Exactly solvable pieces for the spin-1 Heisenberg model on a 3/8-depleted face-centred cubic lattice, J = (1, −3/4, 1/3)

Spins 1 sit on an infinite face-centred cubic lattice with 3/8 of its sites removed. Its 3D cell has five sites (A1 to A3, B, C), and B(−1,1,0) is B shifted by (−1,1,0) cells. Each cell's 18 bonds form three symmetry classes:
class 1, J₁ = 1: A1–B, A1–B(−1,1,0), A2–B, A2–B(−1,0,0), A3–B, A3–B(−1,0,−1) (making a connected net)
class 2, J₂ = −3/4: A1–C, A1–C(0,0,1), A2–C(0,−1,0), A2–C(0,0,1), A3–C, A3–C(0,−1,0) (making sheets)
class 3, J₃ = 1/3: A1–A2, A1–A2(0,1,0), A1–A3, A1–A3(0,1,1), A2–A3, A2–A3(0,0,1) (making sheets)
H = Σ J Sᵢ·Sⱼ counts each bond once, with ħ = 1. Bound the ground-state energy per site, e.

Decimal bounds are rounded outwards (lower ones down, upper ones up). Gaps and percentages come from the printed numbers.

Let cₖ be the mean of ⟨S·S⟩ over class k. The classes have 6/5, 6/5 and 6/5 bonds per site, so e = (6/5)c₁ − (9/10)c₂ + (2/5)c₃. An operator inequality on a small piece, averaged over its symmetry copies, constrains c₁, c₂ and c₃ in any state. Minimizing e under such constraints gives a lower bound. A piece's sites are numbered as listed, and a sum of spins shares its letter with its quantum number.

Single bonds allow −2 ≤ c₁, c₂, c₃ ≤ 1, so e ≥ −41/10, with the optimum c = (−2, 1, −2).

Stars.
(a) On the six-arm star {B, A1, A2, A3, A2(1,0,0), A1(1,−1,0), A3(1,0,1)}, K = S₂+…+S₇ and T = S₁+K give S₁·K = (1/2)T(T+1) − (1/2)K(K+1) − 1, with minimum −7 at (K, T) = (6, 5) (next −6 at (5, 4), then −5 at (4, 3)). Its six bonds of class 1 give 6c₁ ≥ −7, which the last optimum's −12 violates.
(b) The six-arm star {A1, A2, A3, B, A2(0,1,0), A3(0,1,1), B(−1,1,0)} has the levels of (a). Its bonds 1–4, 1–7 (class 1) and 1–2, 1–3, 1–5, 1–6 (class 3) give 2c₁ + 4c₃ ≥ −7, which the last optimum's −12 violates.
By c₂ ≤ 1, (a) and (b), e = (9/10)(−c₂) + (1/6)(6c₁) + (1/10)(2c₁ + 4c₃) ≥ −9/10 − 7/6 − 7/10 = −83/30, now at c = (−7/6, 1, −7/6).

Simplices.
(c) On the tetrahedron {A1, A2, A3, B}, T = S₁+S₂+S₃+S₄ gives S₁·S₂ + S₁·S₃ + S₁·S₄ + S₂·S₃ + S₂·S₄ + S₃·S₄ = (1/2)T(T+1) − 4, with minimum −4 at T = 0 (next −3 at 1, then −1 at 2). Its bonds 1–4, 2–4, 3–4 (class 1) and 1–2, 1–3, 2–3 (class 3) give 3c₁ + 3c₃ ≥ −4, which the last optimum's −7 violates.
By c₂ ≤ 1, (a) and (c), e = (9/10)(−c₂) + (2/15)(6c₁) + (2/15)(3c₁ + 3c₃) ≥ −9/10 − 14/15 − 8/15 = −71/30, now at c = (−7/6, 1, −1/6).

Complete multipartite pieces gain nothing, as c = (−7/6, 1, −1/6) still satisfies all 4 inequalities kept for these pieces, which aren't listed here.

Pieces with weighted inner bonds.
(d) On the triangle {C, A1, A3}, K = S₂+S₃ and T = S₁+K give −2S₁·K + S₂·S₃ = −T(T+1) + (3/2)K(K+1), with minimum −3 at (K, T) = (1, 2) and (2, 3) (next −2 at (0, 1), then 1 at (1, 1)). Its bonds 1–2, 1–3 (class 2) and 2–3 (class 3), counted with their weights, give −4c₂ + c₃ ≥ −3, which the last optimum's −25/6 violates.
(e) On the 7-site piece {B, A2, A1(1,−1,0), A1, A3, A2(1,0,0), A3(1,0,1)}, K = S₄+S₅, L = S₆+S₇, M = S₂+S₃+K+L and T = S₁+M give 2S₁·M + S₆·S₇ + S₄·S₅ = T(T+1) − M(M+1) + (1/2)L(L+1) + (1/2)K(K+1) − 6, with minimum −12 at (K, L, M, T) = (1, 1, 4, 3), (1, 2, 5, 4) and (2, 2, 6, 5) (next −11 at (0, 1, 3, 2) and (0, 2, 4, 3)), up to swapping like groups of sites. Its bonds 1–2, 1–3, 1–4, 1–5, 1–6, 1–7 (class 1) and 4–5, 6–7 (class 3), counted with their weights, give 12c₁ + 2c₃ ≥ −12, which the last optimum's −43/3 violates.
By (a), (d) and (e), e = (1/40)(6c₁) + (9/40)(−4c₂ + c₃) + (7/80)(12c₁ + 2c₃) ≥ −7/40 − 27/40 − 21/20 = −19/10, now at c = (−7/6, 1, 1).

Trial states give upper bounds.
Put B down and A1, A2, A3 and C up in every cell. Then 6 of 6, 0 of 6 and 0 of 6 bonds are antiparallel, so c = (−1, 1, 1) and e ≤ −17/10 = −1.7.
On each antiparallel bond, with i up and j down, now apply exp(−2iθ SˣᵢSʸⱼ), and write s = sin θ, u = cos θ. These gates commute, and a partner of spin S shortens a site's mean spin by u^(2S). Summing 2S over a site's partners gives m = 4 (A1, A2, A3), 12 (B) and 0 (C). With g = uᵐ⁻¹, a gated bond's ⟨S·S⟩ is multiplied by gᵢgⱼ + s(gᵢ + gⱼ), and any other's by u^(2S) for each partner that its ends don't share:
  c₁ = −u¹⁴ − su³ − su¹¹
  c₂ = u⁴
  c₃ = u⁴
At s = 0.12, c ≈ (−1.1317, 0.9714, 0.9714) and e ≤ −1.8437.

Each row keeps the pieces above it, except in the last column. Gaps run from the exact fractions above to the −1.8437 of the gated state, relative to its magnitude.
pieces added | inequalities kept for these pieces (the strongest for each left side) | e ≥ | gap | e ≥ from these and single bonds
single bonds | 6 | −4.1000 | 122% | −4.1000
stars | 18 | −2.7667 | 50% | −2.7667
simplices | 4 | −2.3667 | 28% | −2.9000
complete multipartite pieces | 4 | −2.3667 | 28% | −3.7000
pieces with weighted inner bonds | 171 | −1.9000 | 3.1% | −1.9000
The last column also rests on:
  2c₁ + c₃ ≥ −3, from equal weights on the triangle {A1, A2, B}
  2c₁ + 2c₃ ≥ −6, from equal weights on the square {A1, A2, A3, B} (opposite corners first)
  for simplices, e = (2/5)c₁ + (9/10)(−c₂) + (2/5)(2c₁ + c₃) ≥ −4/5 − 9/10 − 6/5 = −29/10
  for complete multipartite pieces, e = (4/5)c₁ + (9/10)(−c₂) + (1/5)(2c₁ + 2c₃) ≥ −8/5 − 9/10 − 6/5 = −37/10
  for pieces with weighted inner bonds, e = (1/10)(−c₂) + (1/5)(−4c₂ + c₃) + (1/10)(12c₁ + 2c₃) ≥ −1/10 − 3/5 − 6/5 = −19/10
Of the inequalities kept in all rows together, 190 aren't printed above, as no bound in the table needs them.

So −1.9000 ≤ e ≤ −1.8437. The gated state leaves slack 0.2098 in (a), 0.0858 in (d) and 0.3624 in (e). Multiplied by 1/40, 9/40 and 7/80, that is 9%, 34% and 56% of the gap of 0.0563 (99% in all, owing to rounding). With e ≤ −1.8437, single bonds and the lettered inequalities force −1.167 ≤ c₁ ≤ −0.912; c₂ ≥ 0.626; c₃ ≥ −0.421.

Varying J₃ alone also uses:
  10c₃ ≥ −8, from weights 2 (1–2, 1–3, 1–4, 1–5) and 1 (2–3, 4–5) on the bow tie {A1, A2, A3, A2(0,1,0), A3(0,1,1)}
  8c₁ + 10c₃ ≥ −10, from weights 2 (1–2, 1–3, 1–4, 1–5, 1–6, 1–7) and 1 (2–3, 2–4, 3–4, 5–6, 5–7, 6–7) on the 7-site piece {A1, A2, A3, B, A2(0,1,0), A3(0,1,1), B(−1,1,0)}
  12c₁ + 6c₃ ≥ −10, from weights 2 (1–2, 1–3, 1–4, 1–5, 1–6, 1–7) and 1 (2–3, 2–4, 3–4, 5–6, 5–7, 6–7) on the 7-site piece {B, A1, A2, A3, A2(1,0,0), A1(1,−1,0), A3(1,0,1)}
  18c₁ + 6c₃ ≥ −15, from weights 3 (1–2, 1–3, 1–4, 1–5, 1–6, 1–7) and 1 (2–3, 2–4, 3–4, 5–6, 5–7, 6–7) on the 7-site piece {B, A1, A2, A3, A2(1,0,0), A1(1,−1,0), A3(1,0,1)}
The bound is then a broken line:
J₃ | optimal c | e ≥
0 to 25/48 | (−7/6, 1, 1) | −23/10 + (6/5)J₃
25/48 to 11/16 | (−5/6, 3/4, 0) | −67/40
11/16 to 23/16 | (−5/9, 11/18, −5/9) | −73/60 − (2/3)J₃
23/16 to 2 | (−1/4, 11/20, −4/5) | −159/200 − (24/25)J₃